Free energy of the Blume–Capel model on the diamond lattice

The infinite diamond lattice has sites A and B in each cell (x,y,z). The bonds are A–B, A–B(−1,0,0), A–B(0,−1,0), A–B(0,0,−1) and their translates, where a bare letter means cell 0. Each site has a spin σ = +1, 0 or −1. The Boltzmann weight has a factor (2/3)^(σᵢσⱼ) for each bond. Z sums these weights on a box of N sites with free boundaries. Bound p = lim (ln Z)/N, which is −βf per site.

Bounds are rounded outwards (lower ones down, upper ones up), and the gaps between them come from the printed numbers.

Give the states +, 0, − independent probabilities (1/7, 2/7, 4/7) on A; (4/7, 2/7, 1/7) on B. By Gibbs–Bogoliubov, p is at least any state's entropy plus its mean log weight, here 0.9557 − (18/49) ln(2/3), so p ≥ 1.1046.

Order the sites by z, then y, then x, then letter, and write the weight as a product of one factor W per site, which depends on that site and on a few earlier ones, its shield. Summing over the last site turns its W into a number R(shield), and so on backwards, so each site multiplies Z by between min R and max R. Moving a positive factor from some sites in one W to their translates in another leaves p unchanged, and can make R more even. Each site is numbered 0, and its shield 1, 2, … is the first k of its list, but always includes those before the semicolon, with which it interacts.
A: B(−1,0,0), B(0,−1,0), B(0,0,−1); B(1,−1,0), B(0,1,−1), B(1,0,−1), B(1,1,−1), B(2,−1,0)
B: A; B(1,−1,0), B(0,1,−1), B(1,0,−1), B(−1,0,0), B(1,1,−1), B(2,−1,0), B(0,2,−1)
Shield states are listed up to reversing all spins.

With nothing moved, only the sites that interact with site 0 matter.
A: W = (2/3)^(σ₀σ₁ + σ₀σ₂ + σ₀σ₃), so R(+++) = 8/27 + 1 + 27/8 = 1009/216, R(++0) = R(+0+) = R(0++) = 4/9 + 1 + 9/4 = 133/36, R(+0−) = R(+−0) = R(0+−) = R(000) = 3, and otherwise R = 19/6.
B: W = (2/3)^(σ₀σ₁), so R(+) = 2/3 + 1 + 3/2 = 19/6, R(0) = 3.
Hence 3 × 3 ≤ e^(2p) ≤ 1009/216 × 19/6, and 1.098 ≤ p ≤ 1.348.

At k = 1, move factors from 1 of A to 0 of B; 2 of A to 0 of B; 3 of A to 0 of B and 1 of B to 0 of A.
A: W = (2/3)^(σ₀σ₁ + σ₀σ₂ + σ₀σ₃) · (10/11)^(σ₁² + σ₂² + σ₃²) · (13/12)^(σ₀²), so R(+++) = 0.241 + 0.751 + 2.747 = 3.739, R(++0) = R(+0+) = R(0++) = 0.3979 + 0.8264 + 2.0145 ≈ 3.239, R(++−) = R(+−+) = R(+−−) = 0.543 + 0.751 + 1.221 = 2.515, R(+00) = R(0+0) = R(00+) = 0.657 + 0.909 + 1.477 = 3.043, R(+0−) = R(+−0) = R(0+−) = 2×0.8953 + 0.8264 = 2.617, R(000) = 2×1.0833 + 1 ≈ 3.167.
B: W = (2/3)^(σ₀σ₁) · (11/10)^(3σ₀²) · (12/13)^(σ₁²), so R(+) = 0.819 + 0.923 + 1.843 = 3.585, R(0) = 2×1.331 + 1 = 3.662.
Hence, rounding outwards, 2.514 × 3.585 ≤ e^(2p) ≤ 3.740 × 3.662, and 1.099 ≤ p ≤ 1.309.

At k = 4, move factors from 1 of A to 0 of B; 2 of A to 0 of B; 3 of A to 0 of B; 1,2 of A to 0,2 of B; 1,3 of A to 0,4 of B and 2,3 of A to 0,3 of B.
A: W = (2/3)^(σ₀σ₁ + σ₀σ₂ + σ₀σ₃) · (19/20)^(σ₁² + σ₂² + σ₃²) · (10/11)^(σ₁σ₂ + σ₁σ₃ + σ₂σ₃). The 41 sums run from R(+0−+) = 3×0.9928 ≈ 2.978 to R(++0+) = 0.365 + 0.820 + 1.846 = 3.031.
B: W = (2/3)^(σ₀σ₁) · (20/19)^(3σ₀²) · (11/10)^(σ₀σ₂ + σ₀σ₃ + σ₀σ₄). The 41 sums run from R(0+0−) = 2×1.1664 + 1 ≈ 3.333 to R(+−−−) = 0.584 + 1 + 2.329 = 3.913.
Hence, rounding outwards, 2.978 × 3.332 ≤ e^(2p) ≤ 3.032 × 3.913, and 1.147 ≤ p ≤ 1.237.

Next, arbitrary moved factors are optimized for each side separately, the lower one by a local search. The upper bound is then the Markov entropy decomposition, which replaces the entropy per site by that of a site given its shield. Gaps are relative to Δ = p − 1.0986, the gain over uniformly random states, which is 0.0799 at the midpoint of the best bounds.
k | shield states | p ≥ | p ≤ | gap/Δ | time
1 | 16 | 1.124 | 1.280 | 195% | 0.2 s
2 | 19 | 1.126 | 1.240 | 143% | 0.2 s
3 | 28 | 1.134 | 1.233 | 124% | 0.2 s
4 | 82 | 1.159 | 1.198 | 49% | 0.3 s
5 | 244 | 1.161 | 1.197 | 45% | 0.6 s
6 | 730 | 1.168 | 1.189 | 26% | 2 s
7 | 2,188 | 1.168 | 1.189 | 26% | 6 s
8 | 6,562 | 1.168 | 1.189 | 26% | 33 s

Adding B(1,−1,0) for A and B(1,0,−1) for B at k = 4 divides the gap by 2.5, while adding B(1,1,−1) for A and B(2,−1,0) for B at k = 7 doesn't change it to the digits shown. The Bethe approximation, 1.1753, is not excluded by the bounds. At k = 5, the upper bound is 1.348 with nothing moved, 1.280 with one-site factors, 1.198 with pairs and 1.197 with triples, as with all factors.

The local distribution that attains the k = 8 upper bound has, uncertified, ⟨σᵢσⱼ⟩ = −0.271 and ⟨σᵢ²⟩ = 0.732, against −0.184 and 0.714 in the product state. With an added weight w^(σᵢ²) for each site, w = 2/3 gives p ≤ 0.912 and w = 3/2 gives p ≤ 1.503. As p is convex in ln w, with slope ⟨σᵢ²⟩, chords to p ≥ 1.168 prove 0.63 ≤ ⟨σᵢ²⟩ ≤ 0.83, averaged over sites.